Raising a lower bound with T1 and T2 operators, a few at a time: 4 electrons in 4 orbitals of pyridazine with its C2–H8 bond stretched to 1.20 Å

Pyridazine (C₄H₄N₂, SMILES c1ccnnc1, with its heavy atoms numbered from the left), with its C2–H8 bond stretched from 1.08 to 1.20 Å. Bond lengths in Å: N5–C6 1.32; C1–C6 1.39; C6–H10 1.08. We keep 4 electrons in 4 localized RHF/6-31G* orbitals, and freeze the other 38. Filled in the mean field: 1 = σ(C6–H10), 2 = π(C1–C6–N5). Empty: 3 = π*(C1–C6–N5), 4 = σ*(C6–H10).

Let a_p and b_p remove an up and a down electron from orbital p, and E_pq = a_p†a_q + b_p†b_q. Then H = Σ h_pq E_pq + ½ Σ (pq|rs) (E_pq E_rs − δ_qr E_ps) is defined by these rounded integrals, with h_pq = h_qp and (pq|rs) = (qp|rs) = (rs|pq). Any others are set to zero. That can drop small repulsion integrals, apart from their mean field, which we add to h. With that and the rounding, this H is only a model of the active space. Energies are in millihartree.
h11 = −2140, h22 = −1580, h33 = −1262, h44 = −1210, h14 = −147, h23 = 243
(11|11) = 709, (11|22) = 365, (11|33) = 405, (11|44) = 652, (22|22) = 415, (22|33) = 423, (22|44) = 362, (33|33) = 457, (33|44) = 402, (44|44) = 653
(12|12) = 16, (13|13) = 27, (14|14) = 158, (23|23) = 102, (24|24) = 11, (34|34) = 20
(11|14) = 12, (11|23) = −115, (22|14) = 73, (22|23) = −33, (33|14) = 91, (33|23) = −50, (44|14) = −5, (44|23) = −111
(12|13) = −20, (12|24) = 11, (12|34) = −15, (13|24) = −15, (13|34) = 21, (14|23) = −39, (24|34) = −14

E₀ is the lowest energy of this finite-basis H for N↑ = 2 up and N↓ = 2 down electrons. Write u_p = a_p†a_p and d_p = b_p†b_p for the occupations. ⟨H⟩ is linear in the moments, the expectation values of normal-ordered products, which make up the reduced density matrices (RDMs). As H is real, we can take the state to be real, so that a product and its adjoint have the same moment. We also average every state over exchanging up and down, so that ⟨d1⟩ = ⟨u1⟩ and so on. Minimizing ⟨H⟩ over all values of the moments that meet a chosen set of necessary conditions is a semidefinite program, and gives a lower bound (the variational 2-RDM method, or bootstrap).

The N-representability conditions that we impose are:
- Sum rules: ⟨(N↑ − 2)X⟩ = ⟨(N↓ − 2)X⟩ = 0, where X is 1, a_p†a_q or b_p†b_q.
- The square O†O has ⟨O†O⟩ ≥ 0 for every real combination O of the operators in a chosen basis, so that their moment matrix ⟨A†B⟩ is positive semidefinite. It has a block for each way of changing N↑ and N↓, up to exchanging them: a†a (with b†b and 1), a†b, aa, ba, a†a†, a†b†, a and a†. Complete blocks give the P (pair), Q (hole pair) and G (particle–hole) conditions.

For a cubic operator O, the three-body terms cancel in the anticommutator {O†, O} = O†O + OO†, which we take as its square. So ⟨{O†, O}⟩ ≥ 0 is one more condition on the same moments (Erdahl). Cubic operators in the basis get blocks of their own, with entries ⟨{A†, B}⟩. The blocks are a†aa (with b†ba) and b†aa, which if complete give the T2 condition, and aaa and baa, which give T1.

This H is small enough to diagonalize, so we do that first. To make a trial state, we take the main kets of the exact lowest state, and optimize and round their amplitudes. This trial state, which we don't normalize, gives an upper bound. In its kets, pq creates the singlet pair a_p†b_q† + a_q†b_p†, and pp creates a_p†b_p†.
ψ = 500|11 22⟩ − 61|11 33⟩ − 43|22 44⟩ − 8|12 34⟩ − 8|22 33⟩ + 6|33 44⟩ + 4|14 23⟩ − 2|11 23⟩ − 2|11 44⟩
Its energy is U ≈ −4917.219, and its correlation energy, counted from its first ket, is 29. The orbitals hold 1.98, 1.97, 0.03 and 0.02 electrons. By the gap we mean U minus the lower bound, and by a gain or loss a rise or fall of the lower bound. We also use E₀ to judge our progress and decide when to stop.

We start with every linear and quadratic operator in the basis. The bound is then −4918.583.

At each step we look for single operators or small groups that would rule out the current minimizer, and shortlist them, mainly by cheap estimates that use ψ. We try each candidate by solving again, and keep the one that raises the bound most per operator. Those that we show or work through are picked afterwards: the winner, and a sample that favours large gains and violations. Choices are made before rounding, and ties or very near ties are broken arbitrarily. Gains, losses and computed bounds follow from the rounded gaps, so a very small gain or loss shows as zero. Moments, matrix entries, weights and other diagnostics are each rounded from unrounded values, so they can disagree in the last digits, or show as zero when small. Numbers are computed in floating point unless they are called proved. Proved bounds are rounded outwards, and the windows between them come from the printed numbers, as do percentages. By the minimizer we mean the optimal moments, taken near their analytic centre if they aren't unique.

Step 1. The gap is 1.364. We try 22 candidates, and show 12.
(a) The minimizer has ⟨a1†b3†b4a2⟩ = 0.0045 (0.0032 in ψ; coefficient −60 in ⟨H⟩, counting every term with this moment) and ⟨a1†a3†a4a2⟩ = 0.0061 (0.0049 in ψ; coefficient 96 in ⟨H⟩). For A = b1†a4a1, B = b2†a4a2 and C = b2†a3a1,
⟨{A†, A}⟩ = ⟨u1⟩ + ⟨u1u4⟩ − ⟨u1d1⟩ − ⟨u1d4⟩ = 0
⟨{A†, B}⟩ = −⟨a1†b2†b1a2⟩ = −0.0005, ⟨{B†, B}⟩ = ⟨u2⟩ + ⟨u2u4⟩ − ⟨u2d2⟩ − ⟨u2d4⟩ = 0.0008
⟨{A†, C}⟩ = −⟨a1†b3†b4a2⟩ = −0.0045, ⟨{B†, C}⟩ = ⟨a1†a3†a4a2⟩ = 0.0061, ⟨{C†, C}⟩ = ⟨u2⟩ + ⟨u1u3⟩ − ⟨u1d2⟩ − ⟨u2d3⟩ = 0.021
So O = A − B + 0.5C has ⟨{O†, O}⟩ = −0.0036, against 0.00045 in ψ.
Adding b1†a4a1, b2†a3a1 and b2†a4a2 gains 0.542, and separately they gain 0.002, 0.000 and 0.000.
(b) The minimizer has ⟨u1d3⟩ = 0.0142 (0.0149 in ψ) and ⟨u3⟩ = 0.0164 (0.0158 in ψ). For A = b1a3a2 and B = b2a4a2,
⟨{A†, A}⟩ = 1 − ⟨u1⟩ − ⟨u2⟩ − ⟨u3⟩ + ⟨u1d2⟩ + ⟨u1d3⟩ + ⟨u2u3⟩ = 0
⟨{A†, B}⟩ = ⟨a1†b3†b4a2⟩ = 0.0045, ⟨{B†, B}⟩ = 1 − 2⟨u2⟩ − ⟨u4⟩ + ⟨u2u4⟩ + ⟨u2d2⟩ + ⟨u2d4⟩ = 0.021
So O = A − 0.2B has ⟨{O†, O}⟩ = −0.0010, against 0.00007 in ψ.
Adding b1a3a2 and b2a4a2 gains 0.360, and separately they gain 0.002 and 0.000.
(c) The minimizer has ⟨a1†b3†b4a2⟩ = 0.0045 (0.0032 in ψ; coefficient −60 in ⟨H⟩) and ⟨u1u4⟩ = 0.00000 (0.00027 in ψ). For A = b1†a4a1 and B = b2†a3a1,
⟨{A†, A}⟩ = ⟨u1⟩ + ⟨u1u4⟩ − ⟨u1d1⟩ − ⟨u1d4⟩ = 0
⟨{A†, B}⟩ = −⟨a1†b3†b4a2⟩ = −0.0045, ⟨{B†, B}⟩ = ⟨u2⟩ + ⟨u1u3⟩ − ⟨u1d2⟩ − ⟨u2d3⟩ = 0.021
So O = A + 0.2B has ⟨{O†, O}⟩ = −0.0010, against 0.00007 in ψ.
Adding b1†a4a1 and b2†a3a1 gains 0.360, and separately they gain 0.002 and 0.000.
Gains from other candidates: a2†a3a1, b2†b1a3 and b3†b4a3 → 0.408; b1†a3a1, b1†a4a2 and b2†a3a2 → 0.474; b1†a3a2 and b3†a2a1 → 0.218; b3†a3a2 and b4†a3a1 → 0.334; b3†a3a2, b4†a3a1 and b4†a4a2 → 0.469; b4†a3a2 → 0.009; b2a3a1, b1a3a2 and b2a4a2 → 0.542; b4a3a1, b3a4a1 and b4a4a2 → 0.469; b2a3a2 → 0.009.
We keep b1†a4a1, b2†a3a1 and b2†a4a2.

The dual solution is a certificate: it writes ⟨H⟩ as the bound plus nonnegative terms, such as weighted squares. A term's slack is its value in ψ, so the slacks add up to the gap and show where the bound, or ψ, falls short. In a tight certificate, an operator's square can therefore have a large weight only if the operator nearly annihilates ψ. A certificate's split into squares isn't unique, so squares that we quote in different places can come from different splits.

Step 2. The gap is 0.822. We try 24 candidates, and show 8.
Slack in each block or other part of the certificate, leaving out any that rounds to zero: a†a 0.55, a†b 0.02, aa 0.02, ba 0.12, a†a† 0.02, a†b† 0.05, b†aa 0.04.
Terms with most slack, taking at most one from each block: the square of a3†a4 + b3†b4 + 0.94 a1†a2 + 0.94 b1†b2 + … with weight 13 has 0.20; the square of b4a1 − b1a4 − 0.11 b3a2 + 0.11 b2a3 with weight 218 has 0.09.
(a) The minimizer has ⟨u3u4⟩ = 0.0010 (0.0002 in ψ) and ⟨a1†a3†a4a2⟩ = 0.0057 (0.0049 in ψ; coefficient 96 in ⟨H⟩). For A = b3†b4a1, B = b2†b1a1 and C = a4†a3a1,
⟨{A†, A}⟩ = ⟨u3⟩ − ⟨u1d3⟩ + ⟨u1d4⟩ − ⟨u3u4⟩ = 0.0010
⟨{A†, B}⟩ = ⟨a1†a3†a4a2⟩ = 0.0057, ⟨{B†, B}⟩ = ⟨u2⟩ − ⟨u1u2⟩ + ⟨u1d1⟩ − ⟨u1d2⟩ = 0.021
⟨{A†, C}⟩ = ⟨a3†b3†b4a4⟩ = 0.0028, ⟨{B†, C}⟩ = ⟨a1†b4†b3a2⟩ = 0.000, ⟨{C†, C}⟩ = ⟨u4⟩ + ⟨u1u3⟩ − ⟨u1u4⟩ − ⟨u3u4⟩ = 0.02
So O = A − 0.3B − 0.1C has ⟨{O†, O}⟩ = −0.00089, against 0.00034 in ψ.
Adding a4†a3a1, b2†b1a1 and b3†b4a1 gains 0.186, though none of them helps alone.
(b) The minimizer has ⟨a1†b1†b2a2⟩ = 0.0034 (0.0022 in ψ; coefficient 32 in ⟨H⟩) and ⟨u1d4⟩ = 0.00032 (0.00064 in ψ). For A = b1a4a1 and B = b2a4a2,
⟨{A†, A}⟩ = 1 − 2⟨u1⟩ − ⟨u4⟩ + ⟨u1u4⟩ + ⟨u1d1⟩ + ⟨u1d4⟩ = −0.0002
⟨{A†, B}⟩ = ⟨a1†b1†b2a2⟩ = 0.0034, ⟨{B†, B}⟩ = 1 − 2⟨u2⟩ − ⟨u4⟩ + ⟨u2u4⟩ + ⟨u2d2⟩ + ⟨u2d4⟩ = 0.021
So O = A − 0.2B has ⟨{O†, O}⟩ = −0.00072, against 0.00024 in ψ.
Adding b1a4a1 and b2a4a2 gains 0.349, and separately they gain 0.026 and 0.000.
(c) The minimizer has ⟨a1†b1†b2a2⟩ = 0.0034 (0.0022 in ψ; coefficient 32 in ⟨H⟩) and ⟨u2u3⟩ = 0.00028 (0.00050 in ψ). For A = b1†a3a2 and B = b2†a3a1,
⟨{A†, A}⟩ = ⟨u1⟩ − ⟨u1d2⟩ − ⟨u1d3⟩ + ⟨u2u3⟩ = −0.0002
⟨{A†, B}⟩ = −⟨a1†b1†b2a2⟩ = −0.0034, ⟨{B†, B}⟩ = ⟨u2⟩ + ⟨u1u3⟩ − ⟨u1d2⟩ − ⟨u2d3⟩ = 0.021
So O = A + 0.2B has ⟨{O†, O}⟩ = −0.00072, against 0.00024 in ψ.
Adding b1†a3a2 gains 0.354.
Gains from other candidates: b2†b4a1 → 0.032; b4†b2a4 → 0.001; b1†a2a1 → 0.005; b4†a4a1 → 0.005; b4†a3a2 → 0.004.
We keep b1†a3a2, which takes two electrons from π(C1–C6–N5) and π*(C1–C6–N5) and puts one into σ(C6–H10). Since b1†a3a2 puts an electron into the nearly full σ(C6–H10), and its adjoint puts an electron into the nearly full π(C1–C6–N5), both nearly annihilate ψ, and its square averages to only 0.0003 there. The new certificate has b1†a3a2 in the square of b1†a3a2 + 0.15 b1†a4a1 + 0.14 b2†a3a1 + 0.01 b2†a4a2, with weight 751, and its cross terms with b1†a3a2 supply −15 of the coefficient −60 of ⟨a1†b4†b3a2⟩ in ⟨H⟩.

Step 3. The gap is 0.468. We try 22 candidates, and show 8.
Slack by part: a†a 0.242, a†b 0.021, aa 0.008, ba 0.075, a†a† 0.008, a†b† 0.043, b†aa 0.071.
Terms with most slack: the square of a1†a4 + b1†b4 + 0.51 u3 − 1.03 + … with weight 251 has 0.11; the square of b2†a4a2 + 0.97 b1†a3a2 − 0.95 b1†a4a1 − 0.31 b2†a3a1 with weight 181 has 0.05.
(a) The minimizer has ⟨a1†b1†b3a3⟩ = −0.023 (−0.016 in ψ; coefficient 54 in ⟨H⟩). For A = b1†a3a2 and B = b3†a2a1,
⟨{A†, A}⟩ = ⟨u1⟩ − ⟨u1d2⟩ − ⟨u1d3⟩ + ⟨u2u3⟩ = 0.00027
⟨{A†, B}⟩ = ⟨a1†b1†b3a3⟩ = −0.0227, ⟨{B†, B}⟩ = ⟨u3⟩ + ⟨u1u2⟩ − ⟨u1d3⟩ − ⟨u2d3⟩ = 0.98
So O = A + 0.02B has ⟨{O†, O}⟩ = −0.00025, against 0.000029 in ψ.
Adding b3†a2a1 gains 0.157.
(b) The minimizer has ⟨d2a1†a4⟩ = −0.0017 (0.0000 in ψ; coefficient 292 in ⟨H⟩) and ⟨d2a2†a3⟩ = −0.0073 (−0.0039 in ψ; coefficient −132 in ⟨H⟩). For A = b2†a4a2, B = b2†a2a1 and C = b2†a3a1,
⟨{A†, A}⟩ = ⟨u2⟩ + ⟨u2u4⟩ − ⟨u2d2⟩ − ⟨u2d4⟩ = 0.00137
⟨{A†, B}⟩ = −⟨u2a1†a4⟩ + ⟨d2a1†a4⟩ = 0.00008, ⟨{B†, B}⟩ = ⟨u2⟩ + ⟨u1u2⟩ − ⟨u1d2⟩ − ⟨u2d2⟩ = 0.00016
⟨{A†, C}⟩ = ⟨a1†a3†a4a2⟩ = 0.00533, ⟨{B†, C}⟩ = ⟨u1a2†a3⟩ − ⟨d2a2†a3⟩ = 0.00113, ⟨{C†, C}⟩ = ⟨u2⟩ + ⟨u1u3⟩ − ⟨u1d2⟩ − ⟨u2d3⟩ = 0.0207
So O = A + 0.8B − 0.3C has ⟨{O†, O}⟩ = −0.00028, against 0.00014 in ψ.
Adding b2†a2a1 gains 0.020.
Gains from other candidates: b1†a2a1 and b4†a4a2 → 0.076; b3†a3a1 → 0.030; b3†a4a3 → 0.098; b3a2a1, b1a4a1 and b4a3a2 → 0.092; b4a2a1 and b2a3a2 → 0.112; b3a3a2 and b1a4a3 → 0.088.
We keep b3†a2a1, which takes two electrons from σ(C6–H10) and π(C1–C6–N5) and puts one into π*(C1–C6–N5). The new certificate has b3†a2a1 in the square of b1†a3a2 − 0.51 b1†a4a1 + 0.3 b2†a4a2 + 0.018 b3†a2a1 + …, with weight 665, and its cross terms with b3†a2a1 supply 24 of the coefficient 54 of ⟨a1†b1†b3a3⟩ in ⟨H⟩.

Step 4. The gap is 0.311. We try 22 candidates, and show 10.
Terms with most slack: the square of a1†a4 + b1†b4 + 0.55 u3 − 1.1 + … with weight 219 has 0.11.
(a) The minimizer has ⟨d2a1†a4⟩ = −0.0019 (0.0000 in ψ; coefficient 292 in ⟨H⟩) and ⟨u1d3⟩ = 0.0144 (0.0149 in ψ). For A = b3a2a1, B = b1a3a2 and C = b4a3a2,
⟨{A†, A}⟩ = 1 − ⟨u1⟩ − ⟨u2⟩ − ⟨u3⟩ + ⟨u1u2⟩ + ⟨u1d3⟩ + ⟨u2d3⟩ = 0.00007
⟨{A†, B}⟩ = −⟨a1†b3†b1a3⟩ = 0.00053, ⟨{B†, B}⟩ = 1 − ⟨u1⟩ − ⟨u2⟩ − ⟨u3⟩ + ⟨u1d2⟩ + ⟨u1d3⟩ + ⟨u2u3⟩ = 0.0005
⟨{A†, C}⟩ = −⟨a1†b3†b4a3⟩ = 0.00050, ⟨{B†, C}⟩ = −⟨a1†a4⟩ + ⟨d2a1†a4⟩ + ⟨d3a1†a4⟩ = −0.0001, ⟨{C†, C}⟩ = 1 − ⟨u2⟩ − ⟨u3⟩ − ⟨u4⟩ + ⟨u2u3⟩ + ⟨u2d4⟩ + ⟨u3d4⟩ = 0.0008
So O = A − 0.6B − 0.5C has ⟨{O†, O}⟩ = −0.00075, against 0.000083 in ψ.
Adding b3a2a1, b1a3a2 and b4a3a2 gains 0.038, though none of them helps alone.
(b) The minimizer has ⟨a1†b4†b2a3⟩ = 0.00048 (0.00016 in ψ; coefficient −60 in ⟨H⟩) and ⟨u1d3⟩ = 0.0144 (0.0149 in ψ). For A = b1a4a3 and B = b3a3a2,
⟨{A†, A}⟩ = 1 − ⟨u1⟩ − ⟨u3⟩ − ⟨u4⟩ + ⟨u1d3⟩ + ⟨u1d4⟩ + ⟨u3u4⟩ = −0.00011
⟨{A†, B}⟩ = −⟨a1†b4†b2a3⟩ = −0.00048, ⟨{B†, B}⟩ = 1 − ⟨u2⟩ − 2⟨u3⟩ + ⟨u2u3⟩ + ⟨u2d3⟩ + ⟨u3d3⟩ = 0.0002
So O = A + 0.7B has ⟨{O†, O}⟩ = −0.00068, against 0.000036 in ψ.
Adding b3a3a2 and b1a4a3 gains 0.057, and separately they gain 0.000 and 0.010.
(c) The minimizer has ⟨u3d4⟩ = 0.0016 (0.0010 in ψ) and ⟨a1†b4†b2a3⟩ = 0.00048 (0.00016 in ψ; coefficient −60 in ⟨H⟩). For A = b3†a4a3 and B = b1†a3a2,
⟨{A†, A}⟩ = ⟨u3⟩ + ⟨u3u4⟩ − ⟨u3d3⟩ − ⟨u3d4⟩ = 0.00007
⟨{A†, B}⟩ = ⟨a1†b4†b2a3⟩ = 0.00048, ⟨{B†, B}⟩ = ⟨u1⟩ − ⟨u1d2⟩ − ⟨u1d3⟩ + ⟨u2u3⟩ = 0.0003
So O = A − 0.8B has ⟨{O†, O}⟩ = −0.00051, against 0.000061 in ψ.
Adding b3†a4a3 gains 0.071.
Gains from other candidates: b1†a2a1 → 0.010; b1†a2a1, b2†a3a2 and b3†a3a2 → 0.074; b1†a2a1 and b3†a3a2 → 0.048; b2†a2a1 → 0.026; b3†a3a1 → 0.043; b3a4a1 and b1a4a3 → 0.048; b4a4a2 and b1a4a3 → 0.050.
We keep b3†a4a3, which takes two electrons from π*(C1–C6–N5) and σ*(C6–H10) and puts one into π*(C1–C6–N5).

Step 5. The gap is 0.240. We try 22 candidates, and show 9.
Slack by part: a†a 0.178, a†b 0.007, ba 0.038, a†b† 0.009, b†aa 0.008.
(a) The minimizer has ⟨a1†a3†a4a2⟩ = 0.0056 (0.0049 in ψ; coefficient 96 in ⟨H⟩) and ⟨a2†a3⟩ = −0.0047 (−0.0034 in ψ; coefficient 972 in ⟨H⟩). For A = b1†a3a2, B = b2†a4a2, C = b2†a3a1 and D = b3†a3a1,
⟨{A†, A}⟩ = ⟨u1⟩ − ⟨u1d2⟩ − ⟨u1d3⟩ + ⟨u2u3⟩ = 0.00028
⟨{A†, B}⟩ = −⟨a1†b4†b3a2⟩ = −0.000544, ⟨{B†, B}⟩ = ⟨u2⟩ + ⟨u2u4⟩ − ⟨u2d2⟩ − ⟨u2d4⟩ = 0.00148
⟨{A†, C}⟩ = −⟨a1†b1†b2a2⟩ = −0.00226, ⟨{B†, C}⟩ = ⟨a1†a3†a4a2⟩ = 0.00561, ⟨{C†, C}⟩ = ⟨u2⟩ + ⟨u1u3⟩ − ⟨u1d2⟩ − ⟨u2d3⟩ = 0.0217
⟨{A†, D}⟩ = −⟨a1†b1†b3a2⟩ = −0.00020, ⟨{B†, D}⟩ = 0, ⟨{C†, D}⟩ = ⟨a2†a3⟩ − ⟨d1a2†a3⟩ − ⟨d3a2†a3⟩ = −0.00100, ⟨{D†, D}⟩ = ⟨u3⟩ + ⟨u1u3⟩ − ⟨u1d3⟩ − ⟨u3d3⟩ = 0.0016
So O = A − 0.9B + 0.36C + 0.3D has ⟨{O†, O}⟩ = −0.00018, against 0.00012 in ψ.
Adding b3†a3a1 gains 0.033.
(b) The minimizer has ⟨a1†b1†b3a2⟩ = 0.00020 (−0.00006 in ψ; coefficient −80 in ⟨H⟩). For A = b1†a3a2, B = b2†a2a1 and C = b3†a2a1,
⟨{A†, A}⟩ = ⟨u1⟩ − ⟨u1d2⟩ − ⟨u1d3⟩ + ⟨u2u3⟩ = 0.00028
⟨{A†, B}⟩ = ⟨a1†b1†b3a2⟩ = 0.00020, ⟨{B†, B}⟩ = ⟨u2⟩ + ⟨u1u2⟩ − ⟨u1d2⟩ − ⟨u2d2⟩ = 0.00008
⟨{A†, C}⟩ = ⟨a1†b1†b3a3⟩ = −0.016, ⟨{B†, C}⟩ = ⟨a2†a3⟩ − ⟨d1a2†a3⟩ − ⟨d2a2†a3⟩ = 0.005, ⟨{C†, C}⟩ = ⟨u3⟩ + ⟨u1u2⟩ − ⟨u1d3⟩ − ⟨u2d3⟩ = 0.98
So O = A − 0.9B + 0.02C has ⟨{O†, O}⟩ = −0.00044, against 0.00012 in ψ.
Adding b2†a2a1 gains 0.027.
Gains from other candidates: b3†a3a1 and b3†a4a2 → 0.046; b3†a3a1, b3†a4a2 and b4†a4a1 → 0.082; b4†a4a1 → 0.014; b4a2a1 and b1a4a2 → 0.011; b1a4a1, b2a4a3 and b3a4a3 → 0.017; b3a3a2 and b1a4a3 → 0.013; b1a4a3 → 0.000.
We keep b3†a3a1, which takes two electrons from σ(C6–H10) and π*(C1–C6–N5) and puts one into π*(C1–C6–N5).

Step 6. The gap is 0.207. We try 22 candidates, and show 9.
Terms with most slack: the square of a1†a4 + b1†b4 + 0.39 a2†a3 − 0.77 + … with weight 287 has 0.09.
(a) The minimizer has ⟨d2a1†a4⟩ = −0.0017 (0.0000 in ψ; coefficient 292 in ⟨H⟩). For A = b2†a4a2, B = b1†a3a2, C = b4†a3a2 and D = b2†a3a1,
⟨{A†, A}⟩ = ⟨u2⟩ + ⟨u2u4⟩ − ⟨u2d2⟩ − ⟨u2d4⟩ = 0.00143
⟨{A†, B}⟩ = −⟨a1†b4†b3a2⟩ = −0.00056, ⟨{B†, B}⟩ = ⟨u1⟩ − ⟨u1d2⟩ − ⟨u1d3⟩ + ⟨u2u3⟩ = 0.00029
⟨{A†, C}⟩ = −⟨a2†b3†b4a4⟩ = −0.00016, ⟨{B†, C}⟩ = ⟨a1†a4⟩ − ⟨d2a1†a4⟩ − ⟨d3a1†a4⟩ = 0.00010, ⟨{C†, C}⟩ = ⟨u4⟩ + ⟨u2u3⟩ − ⟨u2d4⟩ − ⟨u3d4⟩ = 0.00026
⟨{A†, D}⟩ = ⟨a1†a3†a4a2⟩ = 0.00546, ⟨{B†, D}⟩ = −⟨a1†b1†b2a2⟩ = −0.00231, ⟨{C†, D}⟩ = −⟨a1†b4†b2a2⟩ = 0.00017, ⟨{D†, D}⟩ = ⟨u2⟩ + ⟨u1u3⟩ − ⟨u1d2⟩ − ⟨u2d3⟩ = 0.0217
So O = A − 0.8B + 0.8C − 0.3D has ⟨{O†, O}⟩ = −0.00022, against 0.00016 in ψ.
Adding b4†a3a2 gains 0.016.
(b) For A = b4a2a1 and B = b4a4a3,
⟨{A†, A}⟩ = 1 − ⟨u1⟩ − ⟨u2⟩ − ⟨u4⟩ + ⟨u1u2⟩ + ⟨u1d4⟩ + ⟨u2d4⟩ = −0.00008
⟨{A†, B}⟩ = ⟨a1†a2†a4a3⟩ = −0.0075, ⟨{B†, B}⟩ = 1 − ⟨u3⟩ − 2⟨u4⟩ + ⟨u3u4⟩ + ⟨u3d4⟩ + ⟨u4d4⟩ = 0.98
So O = A + 0.01B has ⟨{O†, O}⟩ = −0.00013, against 0.000065 in ψ.
Adding b4a2a1 and b4a4a3 gains 0.005, and separately they gain 0.002 and 0.000.
(c) For A = b4a2a1 and B = b1a4a2,
⟨{A†, A}⟩ = 1 − ⟨u1⟩ − ⟨u2⟩ − ⟨u4⟩ + ⟨u1u2⟩ + ⟨u1d4⟩ + ⟨u2d4⟩ = −0.00008
⟨{A†, B}⟩ = −⟨a1†b4†b1a4⟩ = −0.00040, ⟨{B†, B}⟩ = 1 − ⟨u1⟩ − ⟨u2⟩ − ⟨u4⟩ + ⟨u1d2⟩ + ⟨u1d4⟩ + ⟨u2u4⟩ = 0.0013
So O = A + 0.3B has ⟨{O†, O}⟩ = −0.00020, against 0.000001 in ψ.
Adding b4a2a1 and b1a4a2 gains 0.011, and separately they gain 0.002 and 0.000.
Gains from other candidates: b2†a2a1 → 0.012; b2†a4a3 → 0.005; b3†a4a2 → 0.013; b4a2a1 and b2a4a1 → 0.011; b4a2a1 and b2a3a2 → 0.011; b2a4a1 and b1a4a2 → 0.004.
We keep b4†a3a2, which takes two electrons from π(C1–C6–N5) and π*(C1–C6–N5) and puts one into σ*(C6–H10). Since b4†a3a2 takes an electron from the nearly empty π*(C1–C6–N5), and its adjoint takes an electron from the nearly empty σ*(C6–H10), both nearly annihilate ψ, and its square averages to only 0.0003 there. The new certificate has b4†a3a2 in the square of b1†a3a2 + 0.86 b1†a4a1 − 0.37 b2†a4a2 − 0.24 b4†a3a2 + …, with weight 469, and its cross terms with b4†a3a2 supply 225 of the coefficient 364 of ⟨d3a1†a4⟩ in ⟨H⟩.

Step 7. The gap is 0.191. We try 22 candidates, and show 9.
(a) For A = b4a2a1 and B = b1a4a2,
⟨{A†, A}⟩ = 1 − ⟨u1⟩ − ⟨u2⟩ − ⟨u4⟩ + ⟨u1u2⟩ + ⟨u1d4⟩ + ⟨u2d4⟩ = −0.00006
⟨{A†, B}⟩ = −⟨a1†b4†b1a4⟩ = −0.00041, ⟨{B†, B}⟩ = 1 − ⟨u1⟩ − ⟨u2⟩ − ⟨u4⟩ + ⟨u1d2⟩ + ⟨u1d4⟩ + ⟨u2u4⟩ = 0.0013
So O = A + 0.3B has ⟨{O†, O}⟩ = −0.00019, against 0.000001 in ψ.
Adding b4a2a1 and b1a4a2 gains 0.018, and separately they gain 0.002 and 0.000.
(b) For A = b1†a3a2, B = b2†a2a1 and C = b3†a2a1,
⟨{A†, A}⟩ = ⟨u1⟩ − ⟨u1d2⟩ − ⟨u1d3⟩ + ⟨u2u3⟩ = 0.00028
⟨{A†, B}⟩ = ⟨a1†b1†b3a2⟩ = 0.00002, ⟨{B†, B}⟩ = ⟨u2⟩ + ⟨u1u2⟩ − ⟨u1d2⟩ − ⟨u2d2⟩ = 0.00008
⟨{A†, C}⟩ = ⟨a1†b1†b3a3⟩ = −0.0159, ⟨{B†, C}⟩ = ⟨a2†a3⟩ − ⟨d1a2†a3⟩ − ⟨d2a2†a3⟩ = 0.0059, ⟨{C†, C}⟩ = ⟨u3⟩ + ⟨u1u2⟩ − ⟨u1d3⟩ − ⟨u2d3⟩ = 0.98
So O = A − 0.9B + 0.02C has ⟨{O†, O}⟩ = −0.00015, against 0.00012 in ψ.
Adding b2†a2a1 gains 0.021.
(c) For A = b1a4a3 and B = b4a3a1,
⟨{A†, A}⟩ = 1 − ⟨u1⟩ − ⟨u3⟩ − ⟨u4⟩ + ⟨u1d3⟩ + ⟨u1d4⟩ + ⟨u3u4⟩ = 0.00001
⟨{A†, B}⟩ = −⟨a1†b4†b1a4⟩ = −0.00041, ⟨{B†, B}⟩ = 1 − ⟨u1⟩ − ⟨u3⟩ − ⟨u4⟩ + ⟨u1u3⟩ + ⟨u1d4⟩ + ⟨u3d4⟩ = 0.0014
So O = A + 0.3B has ⟨{O†, O}⟩ = −0.00011, against 0.000001 in ψ.
Adding b4a3a1 and b1a4a3 gains 0.014, though neither helps alone.
Gains from other candidates: b1†a3a1 and b4†a4a3 → 0.018; b1†a4a2, b3†a4a1 and b4†a4a3 → 0.021; b2†a4a3 → 0.011; b3†a4a2 → 0.025; b4a2a1 and b2a4a1 → 0.013; b3a3a2 and b1a4a3 → 0.016.
We keep b3†a4a2, which takes two electrons from π(C1–C6–N5) and σ*(C6–H10) and puts one into π*(C1–C6–N5).

Step 8. The gap is 0.166. We try 22 candidates, and show 9.
Slack by part: a†a 0.112, a†b 0.010, ba 0.021, a†b† 0.005, b†aa 0.018.
(a) For A = b3a3a2 and B = b1a2a1,
⟨{A†, A}⟩ = 1 − ⟨u2⟩ − 2⟨u3⟩ + ⟨u2u3⟩ + ⟨u2d3⟩ + ⟨u3d3⟩ = 0.00016
⟨{A†, B}⟩ = −⟨a1†b1†b3a3⟩ = 0.0157, ⟨{B†, B}⟩ = 1 − 2⟨u1⟩ − ⟨u2⟩ + ⟨u1u2⟩ + ⟨u1d1⟩ + ⟨u1d2⟩ = 0.98
So O = A − 0.02B has ⟨{O†, O}⟩ = −0.000076, against 0.000029 in ψ.
Adding b1a2a1 and b3a3a2 gains 0.015, though neither helps alone.
(b) For A = b4†a3a2, B = b3†a4a2 and C = b2†a4a3,
⟨{A†, A}⟩ = ⟨u4⟩ + ⟨u2u3⟩ − ⟨u2d4⟩ − ⟨u3d4⟩ = 0.000213
⟨{A†, B}⟩ = −⟨a3†b3†b4a4⟩ = −0.00191, ⟨{B†, B}⟩ = ⟨u3⟩ + ⟨u2u4⟩ − ⟨u2d3⟩ − ⟨u3d4⟩ = 0.0217
⟨{A†, C}⟩ = ⟨a2†b2†b4a4⟩ = −0.0048, ⟨{B†, C}⟩ = −⟨a2†b2†b3a3⟩ = 0.1196, ⟨{C†, C}⟩ = ⟨u2⟩ − ⟨u2d3⟩ − ⟨u2d4⟩ + ⟨u3u4⟩ = 0.98
So O = A + 0.2B − 0.02C has ⟨{O†, O}⟩ = −0.000056, against 0.0000011 in ψ.
Adding b2†a4a3 gains 0.019.
Gains from other candidates: b2†a2a1 → 0.016; b2†a3a2 and b4†a4a3 → 0.016; b4a2a1 → 0.001; b4a2a1 and b2a4a1 → 0.016; b4a2a1 and b2a3a2 → 0.016; b4a2a1 and b1a4a2 → 0.025; b4a4a2 and b1a4a3 → 0.019.
We keep b2†a4a3, which takes two electrons from π*(C1–C6–N5) and σ*(C6–H10) and puts one into π(C1–C6–N5). The new certificate has b2†a4a3 in the square of b1†a3a2 − 0.76 b4†a3a2 − 0.55 b1†a4a1 + 0.019 b2†a4a3 + …, with weight 228, and its cross terms with b2†a4a3 supply 8.8 of the coefficient 44 of ⟨a1†b4†b2a2⟩ in ⟨H⟩.

Step 9. The gap is 0.147. We try 22 candidates, and show 9.
Terms with most slack: the square of a1†a4 + b1†b4 − 0.2 a2†a3 + 0.22 + … with weight 474 has 0.055; the square of a2†b3 − 0.29 a1†b4 − 0.25 a2†b2 − 0.13 a3†b3 + … with weight 343 has 0.015.
(a) The minimizer has ⟨a2†a3⟩ = −0.0043 (−0.0034 in ψ; coefficient 972 in ⟨H⟩). For A = b4a2a1, B = b2a4a1 and C = b3a4a1,
⟨{A†, A}⟩ = 1 − ⟨u1⟩ − ⟨u2⟩ − ⟨u4⟩ + ⟨u1u2⟩ + ⟨u1d4⟩ + ⟨u2d4⟩ = −0.00005
⟨{A†, B}⟩ = ⟨a2†b4†b2a4⟩ = −0.00029, ⟨{B†, B}⟩ = 1 − ⟨u1⟩ − ⟨u2⟩ − ⟨u4⟩ + ⟨u1u4⟩ + ⟨u1d2⟩ + ⟨u2d4⟩ = 0.0004
⟨{A†, C}⟩ = ⟨a2†b4†b3a4⟩ = 0.00003, ⟨{B†, C}⟩ = −⟨a2†a3⟩ + ⟨d1a2†a3⟩ + ⟨d4a2†a3⟩ = 0.0002, ⟨{C†, C}⟩ = 1 − ⟨u1⟩ − ⟨u3⟩ − ⟨u4⟩ + ⟨u1u4⟩ + ⟨u1d3⟩ + ⟨u3d4⟩ = 0.0006
So O = A + 0.5B − 0.2C has ⟨{O†, O}⟩ = −0.00027, against 0.000020 in ψ.
Adding b4a2a1, b2a4a1 and b3a4a1 gains 0.021, and separately they gain 0.001, 0.000 and 0.000.
(b) The minimizer has ⟨a1†a3†a4a2⟩ = 0.0053 (0.0049 in ψ; coefficient 96 in ⟨H⟩). For A = b4†a4a1, B = b3†a3a1 and C = b3†a4a2,
⟨{A†, A}⟩ = ⟨u4⟩ + ⟨u1u4⟩ − ⟨u1d4⟩ − ⟨u4d4⟩ = 0.00051
⟨{A†, B}⟩ = −⟨a3†b4†b3a4⟩ = −0.00066, ⟨{B†, B}⟩ = ⟨u3⟩ + ⟨u1u3⟩ − ⟨u1d3⟩ − ⟨u3d3⟩ = 0.00145
⟨{A†, C}⟩ = −⟨a1†b3†b4a2⟩ = −0.00334, ⟨{B†, C}⟩ = ⟨a1†a3†a4a2⟩ = 0.00529, ⟨{C†, C}⟩ = ⟨u3⟩ + ⟨u2u4⟩ − ⟨u2d3⟩ − ⟨u3d4⟩ = 0.0216
So O = A − 0.6B + 0.3C has ⟨{O†, O}⟩ = −0.00014, against 0.000064 in ψ.
Adding b4†a4a1 gains 0.033.
(c) For A = b4a2a1 and B = b1a4a2,
⟨{A†, A}⟩ = 1 − ⟨u1⟩ − ⟨u2⟩ − ⟨u4⟩ + ⟨u1u2⟩ + ⟨u1d4⟩ + ⟨u2d4⟩ = −0.00005
⟨{A†, B}⟩ = −⟨a1†b4†b1a4⟩ = −0.00042, ⟨{B†, B}⟩ = 1 − ⟨u1⟩ − ⟨u2⟩ − ⟨u4⟩ + ⟨u1d2⟩ + ⟨u1d4⟩ + ⟨u2u4⟩ = 0.0013
So O = A + 0.3B has ⟨{O†, O}⟩ = −0.00019, against 0.000001 in ψ.
Adding b4a2a1 and b1a4a2 gains 0.020, and separately they gain 0.001 and 0.000.
Gains from other candidates: b1†a4a2 and b4†a4a3 → 0.017; b2†a2a1 → 0.031; b2†a3a2, b3†a3a2 and b4†a4a3 → 0.021; b2†a3a2 and b4†a4a3 → 0.017; b4†a4a3 → 0.001; b4a2a1 and b1a3a1 → 0.017.
We keep b4†a4a1, which takes two electrons from σ(C6–H10) and σ*(C6–H10) and puts one into σ*(C6–H10).

Step 10. The gap is 0.114. We try 22 candidates.
As a check, we then solve for each operator not yet in block b†aa, with these gains: b1†a2a1 → 0.000; b1†a3a1 → 0.000; b1†a4a2 → 0.000; b1†a4a3 → 0.000; b2†a2a1 → 0.018; b2†a4a1 → 0.000; b2†a3a2 → 0.000; b3†a4a1 → 0.000; b3†a3a2 → 0.000; b4†a2a1 → 0.000; b4†a3a1 → 0.000; b4†a4a2 → 0.000; b4†a4a3 → 0.000.
The best of these is also the best of our candidates. We keep b2†a2a1, which takes two electrons from σ(C6–H10) and π(C1–C6–N5) and puts one into π(C1–C6–N5).

With 12 operators added, the bound is −4917.315 and the gap is 0.096. We stop here, because little is left to gain in this way.

Gains from completing one block: a†aa → 0.067; b†aa → 0.031; aaa → 0.000; baa → 0.031.
Completing every cubic block would leave a gap of 0.029.

To see which of the first 9 choices still matter, we take each out of the final basis in turn:
operators | gain when added | loss if removed now
b1†a4a1, b2†a3a1, b2†a4a2 | 0.542 | 0.076
b1†a3a2 | 0.354 | 0.079
b3†a2a1 | 0.157 | 0.019
b3†a4a3 | 0.071 | 0.018
b3†a3a1 | 0.033 | 0.015
b4†a3a2 | 0.016 | 0.035
b3†a4a2 | 0.025 | 0.042
b2†a4a3 | 0.019 | 0.037
b4†a4a1 | 0.033 | 0.020

Call an orbital full if it holds over 1.5 electrons in ψ, empty if under 0.5, and otherwise half-full. This is what the bound loses when a whole class of operators is taken out of the basis, leaving aside the constant and any linear operators:
takes electrons from | puts them into | operators | loss
empty, full | full | 4 | 0.155
full, full | full | 1 | 0.018
empty, empty | full | 1 | 0.037
full, full | empty | 1 | 0.019
empty, full | empty | 4 | 0.111
empty, empty | empty | 1 | 0.018

A cheaper search takes the candidate with the highest score per operator at each step, without trying the others. Let −v be the lowest eigenvalue that the candidate's block would have at the minimizer, and s the average in ψ of that eigenvector's square. From the same start, each score picks up to 12 operators, and stops sooner if it finds no candidate that fits. These are its picks, and the gap after each:
By the violation v: a2†a3a1, b2†b1a3 and b3†b4a3 → 0.956; b2†b4a2 → 0.935; b2†b3a1 → 0.899; b1†b4a1 → 0.755; b1†b3a2 → 0.678; a1†a3a2 and b4†b3a3 → 0.386; b1†b2a3 → 0.339; b3†b1a2 → 0.250; a4†a3a2 → 0.242.
By the relative violation v/(v + s): b1†a2a1 and b4†a3a1 → 1.358; b3†a3a2 → 1.017; b4†a4a2 → 0.855; b3†a4a1 → 0.530; b1†a4a3 → 0.236; b4†a4a3 → 0.194; b1†a4a2 → 0.177; b2†a3a2 → 0.113; b4†a2a1 → 0.110; b2†a4a1 → 0.102; b1†a3a1 → 0.089.
By their product v²/(v + s): b3†a3a2, b4†a3a1 and b4†a4a2 → 0.895; b3†a4a1 → 0.601; b1†a4a3 → 0.307; b1†a2a1 → 0.236; b4†a4a3 → 0.194; b2†a3a2 → 0.134; b2†a4a1 → 0.123; b1†a4a2 → 0.106; b4†a2a1 → 0.102; b1†a3a1 → 0.089.
The search above left 0.096 after 12 operators.

The sum-of-squares certificate for the conditions that we chose, rounded to rational numbers and verified in exact arithmetic, proves E₀ ≥ −4917.315. These are some of its main squares:
weight | operator | slack
774 | a1†a4 + 0.28 b1†b4 − 0.1 a2†a3 + 0.09 b4†b1 + … | 0.036
711 | b1†b4 + 0.09 a4†a1 − 0.08 b2†b3 + 0.07 + … | 0.023
764 | b1†a3a2 + 0.21 b4†a3a2 − 0.2 b4†a4a1 + 0.16 b3†a3a1 + … | 0.001
576 | b4†a3a2 + 0.2 b2†a4a2 + 0.15 b3†a4a2 − 0.14 b2†a2a1 + … | 0.001
377 | b4†a4a1 + 0.68 b1†a4a1 − 0.46 b2†a4a2 + 0.27 b2†a3a1 + … | 0.002
167 | b2†a2a1 − 0.96 b3†a4a3 + 0.79 b1†a4a1 − 0.67 b3†a3a1 + … | 0.002
To see why a1†a4 and b4†b1 go together, note that a1†a4|22 44⟩ = b4†b1|11 22⟩. These kets have amplitudes −43 and 500 in ψ, so they cancel in a1†a4 + 0.086 b4†b1. Its square averages to 0.00063 in ψ, against 0.0080 for a1†a4 alone.
Note that b1†b4|22 44⟩ = a4†a1|11 22⟩. These kets have amplitudes −43 and 500 in ψ, so they cancel in b1†b4 + 0.086 a4†a1. Its square averages to 0.00063 in ψ, against 0.0080 for b1†b4 alone.

With the trial state, we have proved −4917.315 ≤ E₀ ≤ −4917.219, a window of 0.096, or 0.33% of ψ's correlation energy. Our earlier diagonalization gave E₀ ≈ −4917.246, so the lower bound is off by 0.069 and the upper by 0.027.